CH₂⁷⁺ as a scalene triangle: a two-sided bound from Temple's inequality, with the next level bounded by Sturmians

An electron moves around these fixed nuclei, with positions (x, y, z) in bohr:
  1: charge 6 at (0, 0, 0)
  2: charge 1 at (0.22, −0.13, 0)
  3: charge 1 at (0.41, 0.01, 0)
E is the ground-state energy. In atomic units, without the constant repulsion between the nuclei, H = −∇²/2 + V, where V is the sum over the nuclei of −(charge)/(distance from the nucleus). Write Δ for ∇².
A variational calculation with many Gaussians gives E ≈ −24.099 (computed). It guides the search, but the proof does not rely on it. The task is to bound E from both sides, without a basis set. Proved bounds are rounded outwards at each step, and the window comes from the printed bounds.

Let E₁ be the next level among states that are even in z, as the lowest one is. On these states (H − E)(H − E₁) ≥ 0, as no level lies between. For a trial state with mean ⟨H⟩ < E₁ and variance σ² = ⟨H²⟩ − ⟨H⟩², that gives
  ⟨H⟩ − σ²/(E₁ − ⟨H⟩) ≤ E ≤ ⟨H⟩ (Temple's inequality).
E₁ may be replaced by a proved lower bound that is still above ⟨H⟩, but not by a variational estimate, which is too high. So first bound E₁ from below.

Let T = (k² − ∇²)/2. By the Birman–Schwinger principle, H has as many levels below −k²/2 as −kT⁻¹V has eigenvalues above k. For one nucleus of charge Z, that operator's eigenvalues are Z/n, and its eigenfunctions are the Sturmians of shell n, which are hydrogen-like orbitals that all have the exponent k. Keep the shells n ≤ N on each nucleus, and raise its other eigenvalues to Z/(N + 1). In the inner product ⟨f|T|g⟩, that gives
  −kT⁻¹V ≤ C + F,
where the number C is the sum of Z/(N + 1) over the nuclei, and F is the sum of Z(1/n − 1/(N + 1)) times the projection on each shell that is kept. F has finite rank, so its eigenvalues are those of a small matrix of the Sturmians' overlaps. These are polynomials times exponentials, such as (1 + kR) exp(−kR) for two 1s Sturmians a distance R apart. If C plus F's second largest eigenvalue on these states is at most k, then E₁ ≥ −k²/2. Each step tries one more shell on each group of nuclei, up to N = 3, and keeps the best if it gains enough. Here are the smallest such k, rounded up, as shells are added, where N is listed for the groups of nuclei {1}, {2} and {3}:
  N | size of the matrix | C | k | F's two largest eigenvalues | −k²/2, rounded down
  1, 1, 1 | 3 | 4.000 | 4.5 | 3.390, 0.491 | −10.2
One more step, not shown, raises the bound by less than 5% of its distance from the computed E, so it is not kept. At k = 4.5, the condition was verified in interval arithmetic, which proves E₁ ≥ −10.2.

Terms that are alike share a coefficient, and are written as sums:
  Σ is over all the nuclei
  Σ_A is over nucleus 1
  Σ_C is over nucleus 3
  Σ_K is over the pair (1, 2), 0.26 apart
  Σ_L is over the pair (2, 3), 0.24 apart
  Σ_M is over the pair (1, 3), 0.41 apart
  Σ_T is over the triple (1, 2, 3)
Inside a sum, a, b and d are the electron's distances from the first, second and third nucleus. So |∇a| = 1 and Δa = 2/a, and c = ∇a·∇b is the cosine of the angle between the directions to the two nuclei. Also r² = x² + y² + z².

Now take ψ = P, with P a combination of Slater-like functions, so that Hψ = VP − ΔP/2. The variance is the mean square of Hψ/ψ − ⟨H⟩, the deviation of the local energy. The tables of regions show where that is large, but do not steer the search. Each round scans a fixed list of functions, with exponents and constants sized from the variational calculation, skipping any that are nearly combinations of those in use. Of the candidates that do not raise ⟨H⟩ too far, it keeps the one that gives the least σ². The others shown are sampled afterwards, favouring a low σ² or ⟨H⟩ but leaving out near-ties with the one kept. These rounds are only computed, and the last state is then treated rigorously.

Using the computed E, draw an exponent at random near 0.9√(−2E), and round it. Start with equal orbitals on all the nuclei, P = Σ(exp(−6.4a)).
Then ⟨H⟩ ≈ −18.2 and σ² ≈ 380. Temple's correction is about 380/8.0 ≈ 48.

Round 1. The variance comes from these regions:
  region | probability | share of σ² | mean deviation there
  within 0.1 of nucleus 1 | 4% | 9% | −25
  within 0.1 of nucleus 2 | 6% | 33% | 28
  within 0.1 of nucleus 3 | 4% | 43% | 43
  in between | 65% | 14% | −2
  over 0.3 from every nucleus | 21% | 1% | −4.2
Some of the candidates have these Laplacians:
  f = Σ_M(exp(−1.28a − 5.12b)), Δf = Σ_M((−2.56/a − 10.24/b + 1.6384(17 + 8c)) exp(−1.28a − 5.12b)).
  f = Σ_M(a² exp(−6.4b)), Δf = Σ_M((6 − 12.8a²/b + 40.96a² − 25.6ac) exp(−6.4b)).
  f = Σ_M(exp(−5.12a − 1.28b)), Δf = Σ_M((−10.24/a − 2.56/b + 1.6384(17 + 8c)) exp(−5.12a − 1.28b)).
  f = Σ_A(exp(−6.4a)/(0.2 + a)), Δf = Σ_A((−12.8/(a(0.2 + a)) + 40.96/(0.2 + a) − 2/(a(0.2 + a)²) + 12.8/(0.2 + a)² + 2/(0.2 + a)³) exp(−6.4a)).
  f = Σ_A(exp(−6.4a)), Δf = Σ_A((40.96 − 12.8/a) exp(−6.4a)).
With the coefficients that minimize σ² for each of the 90 candidates, the results include:
  function | its coefficient | ⟨H⟩ | σ²
  Σ_M(exp(−1.28a − 5.12b)) | no gain (meaning under about 1%)
  Σ_M(a² exp(−6.4b)) | −1.9 | −19.22 | 365
  Σ_M(exp(−5.12a − 1.28b)) | 97 | −23.66 | 26.6
  Σ_A(exp(−6.4a)/(0.2 + a)) | 0.22 | −20.43 | 298
  Σ_A(exp(−6.4a)) | 20 | −24.01 | 6.80
Keep Σ_A(exp(−6.4a)). Rounded, P = Σ(exp(−6.4a)) + 20 Σ_A(exp(−6.4a)).
Then ⟨H⟩ ≈ −24.01 and σ² ≈ 6.8. Temple's correction is about 6.8/14 ≈ 0.49.

Round 2. The variance comes from these regions:
  region | probability | share of σ² | mean deviation there
  within 0.1 of nucleus 1 | 13% | 40% | 2.4
  within 0.1 of nucleus 2 | 2% | 7% | −5
  within 0.1 of nucleus 3 | under 0.5% | 14% | 8
  in between | 64% | 35% | −0.7
  over 0.3 from every nucleus | 21% | 4% | 0.8
Some of the candidates have these Laplacians:
  f = Σ_A(a² exp(−6.4a)), Δf = Σ_A((6 − 38.4a + 40.96a²) exp(−6.4a)).
  f = Σ_C(a exp(−6.4a)), Δf = Σ_C((2/a − 25.6 + 40.96a) exp(−6.4a)).
  f = Σ_K(exp(−5.12a − 1.28b)), Δf = Σ_K((−10.24/a − 2.56/b + 1.6384(17 + 8c)) exp(−5.12a − 1.28b)).
  f = Σ_M(exp(−5a − 5b)), Δf = Σ_M((−10/a − 10/b + 50 + 50c) exp(−5a − 5b)).
  f = Σ_K((a − b) exp(−6.4a)), Δf = Σ_K((2/a − 12.8(a − b)/a − 2/b + 12.8(c − 1) + 40.96(a − b)) exp(−6.4a)).
  f = Σ_K(ab exp(−10a − 10b)), Δf = Σ_K((2a/b + 2b/a − 20a(2 + c) − 20b(2 + c) + 2c + 200ab(1 + c)) exp(−10a − 10b)).
With the coefficients that minimize σ² for each of the 89 candidates, the results include:
  function | its coefficient | ⟨H⟩ | σ²
  Σ_A(a² exp(−6.4a)) | 3.9 | −23.995 | 6.71
  Σ_C(a exp(−6.4a)) | 3.5 | −23.995 | 5.58
  Σ_K(exp(−5.12a − 1.28b)) | 16 | −24.072 | 0.825
  Σ_M(exp(−5a − 5b)) | 4.0 | −24.025 | 6.37
  Σ_K((a − b) exp(−6.4a)) | 13 | −24.068 | 1.21
  Σ_K(ab exp(−10a − 10b)) | 270 | −24.044 | 4.00
Keep Σ_K(exp(−5.12a − 1.28b)). Rounded, P = Σ(exp(−6.4a)) + 26 Σ_A(exp(−6.4a)) + 16 Σ_K(exp(−5.12a − 1.28b)).
Then ⟨H⟩ ≈ −24.071 and σ² ≈ 0.83. Temple's correction is about 0.83/14 ≈ 0.059.

Round 3. The variance comes from these regions:
  region | probability | share of σ² | mean deviation there
  within 0.1 of nucleus 1 | 13% | 5% | −0.2
  within 0.1 of nucleus 2 | 2% | 6% | −1.2
  within 0.1 of nucleus 3 | under 0.5% | 8% | −1.0
  in between | 64% | 53% | −0.2
  over 0.3 from every nucleus | 21% | 28% | 0.9
Some of the candidates have these Laplacians:
  f = Σ_M(exp(−6.4a)/(0.5 + b)), Δf = Σ_M((−12.8/(a(0.5 + b)) + 40.96/(0.5 + b) − 2/(b(0.5 + b)²) + 12.8c/(0.5 + b)² + 2/(0.5 + b)³) exp(−6.4a)).
  f = Σ_A(exp(−20a)), Δf = Σ_A((400 − 40/a) exp(−20a)).
  f = Σ_M(exp(−6.4a − 3.2b)), Δf = Σ_M((−12.8/a − 6.4/b + 10.24(5 + 4c)) exp(−6.4a − 3.2b)).
  f = Σ_L((b² − a²) exp(−20b)), Δf = Σ_L((40a²/b − 120b − 400a² + 80ac + 400b²) exp(−20b)).
With the coefficients that minimize σ² for each of the 88 candidates, the results include:
  function | its coefficient | ⟨H⟩ | σ²
  Σ_T(exp(−2.2a − 2.2b − 2.2d)) | 15 | −24.081 | 0.452
  Σ_M(exp(−6.4a)/(0.5 + b)) | 5.5 | −24.089 | 0.492
  Σ_A(exp(−20a)) | 0.26 | −24.074 | 0.776
  Σ_K((a − b) exp(−6.4a)) | −13 | −24.073 | 0.753
  Σ_M(exp(−6.4a − 3.2b)) | 7.2 | −24.087 | 0.515
  Σ_L((b² − a²) exp(−20b)) | 2.8 | −24.074 | 0.748
Keep Σ_T(exp(−2.2a − 2.2b − 2.2d)). Rounded, P = Σ(exp(−6.4a)) + 80 Σ_A(exp(−6.4a)) + 30 Σ_K(exp(−5.12a − 1.28b)) + 15 Σ_T(exp(−2.2a − 2.2b − 2.2d)).
Then ⟨H⟩ ≈ −24.081 and σ² ≈ 0.45. Temple's correction is about 0.45/14 ≈ 0.032.
One more round finds a smaller σ², but it is below the search's preset floor on σ², so that state is not kept, and the search stops.

For the last state kept, integration with interval arithmetic on boxes, with separate bounds at the nuclei and far away, gives −24.0836 ≤ ⟨H⟩ ≤ −24.0785 and σ² ≤ 0.459. Temple's correction is at most 0.459/13.8 ≤ 0.0333, which proves −24.1169 ≤ E ≤ −24.0785, a window of 0.038.